Charge transfer with three strictly correlated electrons on 9 sites of a simple cubic lattice

A finite lattice model has three electrons, at most one per site. The sites are A (0,0,0), B (0,0,1), C (0,0,2), D (5,0,0), E (5,1,0), F (4,1,1), G (5,1,1), H (6,1,1), J (5,1,2). The Coulomb pair energy 60/r is rounded to w = 60, 42, 35, 30, 27, 15, 14, 12, 12, 12, 11, 11, 10, 10 at squared distances r² = 1, 2, 3, 4, 5, 17, 18, 25, 26, 27, 29, 30, 37, 38. For 0 ≤ x ≤ 0.6 the mean occupations are ρ = A 0.3, B x, C 0.2, D 0.2 + x, E 0.2, F 0.5, G 0.6 − x, H 0.4, J 0.6 − x. A plan is a mixture of configurations (lists of occupied sites) with these means, and V(x) is the least mean repulsion of any plan.

The pair energies are
   B  C  D  E  F  G  H  J
A 60 30 12 12 14 12 10 11
B    60 12 12 15 12 10 12
C       11 11 14 12 10 12
D          60 35 42 35 27
E             42 60 42 30
F                60 30 42
G                   60 60
H                      42

Lower bounds. For a potential u on the sites, let c be the least of repulsion minus summed u over the 84 configurations. Averaging over a plan gives V(x) ≥ c + Σ u_i ρ_i(x), a line of slope u_B + u_D − u_G − u_J. Each u below is optimal at the stated x, and a configuration that attains c is in brackets.
1. At x = 0, u = (0, 0, 0, 46, 63, 67, 99, 63, 64) has c = 86 − 166 = −80 (AFG) and Σuρ = 178.3 − 117x, so V ≥ 98.3 − 117x.
2. At x = 0.6, u = (1, 2, 0, 17, 24, 15, 19, 10, 0) has c = 53 − 25 = 28 (ACE) and Σuρ = 31.4, so V ≥ 59.4.
3. Lines 1 and 2 cross at x ≈ 0.33, where u = (0, 1, 0, 46, 49, 54, 59, 40, 44) has c = 50 − 90 = −40 (ADJ) and Σuρ = 123.8 − 56x, so V ≥ 83.8 − 56x.
4. Lines 1 and 3 cross at x ≈ 0.24, where u = (0, 1, 0, 46, 56, 61, 82, 56, 60) has c = 53 − 116 = −63 (AEJ) and Σuρ = 158.5 − 95x, so V ≥ 95.5 − 95x.
5. Lines 2 and 3 cross at x ≈ 0.44, where u = (1, 2, 0, 47, 54, 45, 49, 40, 30) has c = 61 − 93 = −32 (ADF) and Σuρ = 106.4 − 30x, so V ≥ 74.4 − 30x.
6. Lines 1 and 4 cross at x ≈ 0.13, where u = (1, 1, 0, 44, 60, 62, 90, 60, 61) has c = 66 − 135 = −69 (ADG) and Σuρ = 166.7 − 106x, so V ≥ 97.7 − 106x.
7. Lines 3 and 5 cross at x ≈ 0.36, where u = (0, 1, 0, 46, 49, 44, 49, 40, 34) has c = 50 − 80 = −30 (ADJ) and Σuρ = 106.8 − 36x, so V ≥ 76.8 − 36x.
8. Lines 1 and 6 cross at x ≈ 0.05, where u = (1, 1, 0, 44, 60, 64, 92, 60, 61) has c = 66 − 137 = −71 (ADG) and Σuρ = 168.9 − 108x, so V ≥ 97.9 − 108x.
9. Lines 1 and 8 cross at x ≈ 0.04, where u = (1, 1, 0, 47, 63, 67, 98, 63, 64) has c = 66 − 146 = −80 (ADG) and Σuρ = 178.2 − 114x, so V ≥ 98.2 − 114x.

Upper bounds. At both ends, and wherever the highest line changes, a plan attains it:
x = 0: 0.2 AGH + 0.2 EFJ + 0.2 FHJ + 0.1 AGJ + 0.1 CDG + 0.1 CFG + 0.1 DGJ costs 0.2·82 + 0.2·114 + 0.2·114 + 0.1·83 + 0.1·65 + 0.1·86 + 0.1·129 = 98.3.
Lines 1 and 9, x = 0.1/3 = 1/30: 7/30 FHJ + 0.2 CDG + 0.2 EFJ + 2/15 AGH + 0.1 AGJ + 1/15 AFG + 1/30 BGH + 1/30 DGJ costs (7/30)·114 + 0.2·65 + 0.2·114 + (2/15)·82 + 0.1·83 + (1/15)·86 + (1/30)·82 + (1/30)·129 = 94.4.
Lines 9 and 8, x = 0.3/6 = 0.05: 0.25 FHJ + 0.2 CDG + 0.2 EFJ + 0.15 AGH + 0.1 AGJ + 0.05 AFG + 0.05 BDG costs 0.25·114 + 0.2·65 + 0.2·114 + 0.15·82 + 0.1·83 + 0.05·86 + 0.05·66 = 92.5.
Lines 8 and 6, x = 0.2/2 = 0.1: 0.2 CDG + 0.2 EFJ + 0.2 FHJ + 0.1 AFH + 0.1 AGH + 0.1 AGJ + 0.1 BDG costs 0.2·65 + 0.2·114 + 0.2·114 + 0.1·54 + 0.1·82 + 0.1·83 + 0.1·66 = 87.1.
Lines 6 and 4, x = 2.2/11 = 0.2: 0.2 AFH + 0.2 BDG + 0.2 CDG + 0.2 FHJ + 0.1 AEJ + 0.1 EFJ costs 0.2·54 + 0.2·66 + 0.2·65 + 0.2·114 + 0.1·53 + 0.1·114 = 76.5.
Lines 4 and 3, x = 11.7/39 = 0.3: 0.2 AEJ + 0.2 BFH + 0.2 CDG + 0.1 AFH + 0.1 BDG + 0.1 DFH + 0.1 DFJ costs 0.2·53 + 0.2·55 + 0.2·65 + 0.1·54 + 0.1·66 + 0.1·100 + 0.1·104 = 67.
Lines 3 and 7, x = 7/20 = 0.35: 0.2 AEJ + 0.2 BFH + 0.15 BDG + 0.15 DFH + 0.1 CDF + 0.1 CDG + 0.05 ADJ + 0.05 AFH costs 0.2·53 + 0.2·55 + 0.15·66 + 0.15·100 + 0.1·60 + 0.1·65 + 0.05·50 + 0.05·54 = 64.2.
Lines 7 and 5, x = 2.4/6 = 0.4: 0.2 AEJ + 0.2 BDG + 0.2 CDF + 0.1 AFH + 0.1 BDH + 0.1 BFH + 0.1 DFH costs 0.2·53 + 0.2·66 + 0.2·60 + 0.1·54 + 0.1·57 + 0.1·55 + 0.1·100 = 62.4.
Lines 5 and 2, x = 15/30 = 0.5: 0.2 ADF + 0.2 BDH + 0.2 CDF + 0.1 AEJ + 0.1 BDG + 0.1 BEH + 0.1 BFH costs 0.2·61 + 0.2·57 + 0.2·60 + 0.1·53 + 0.1·66 + 0.1·64 + 0.1·55 = 59.4.
x = 0.6: 0.4 BDH + 0.2 ADF + 0.1 ACE + 0.1 BDF + 0.1 BEF + 0.1 CDF costs 0.4·57 + 0.2·61 + 0.1·53 + 0.1·62 + 0.1·69 + 0.1·60 = 59.4.
Mixing neighbouring plans attains it in between, so V is exact throughout. Its greatest sag below its end-to-end chord is 11.85, and relative to that the largest gap was 49% with 2 lines, 21% with 3, 16% with 4, 6.8% with 5, 1.9% with 6, 0.77% with 7 and 0.28% with 8.

At a kink two potentials are optimal, so their difference stops a combination of counts n from fluctuating:
x | slope | in every optimal plan
1/30 | −117 → −114 | n(ABD) − n(G) = 0
0.05 | −114 → −108 | n(ABC) − n(G) = 0
0.1 | −108 → −106 | n(FG) = 1
0.2 | −106 → −95 | 3n(D) + n(BC) − 3n(EH) − 7n(G) = −3, and also n(DEH) = 1
0.3 | −95 → −56 | 23n(G) + 16n(HJ) + 7n(EF) = 23, and also n(EFG) = 1
0.35 | −56 → −36 | n(FGJ) = 1
0.4 | −36 → −30 | 4n(E) − n(CGH) − 5n(J) = −1, and also n(CEGH) = 1
0.5 | −30 → 0 | n(ABC) = 1
For any bias b between −95 and −56, V(x) − bx is least at x = 0.3.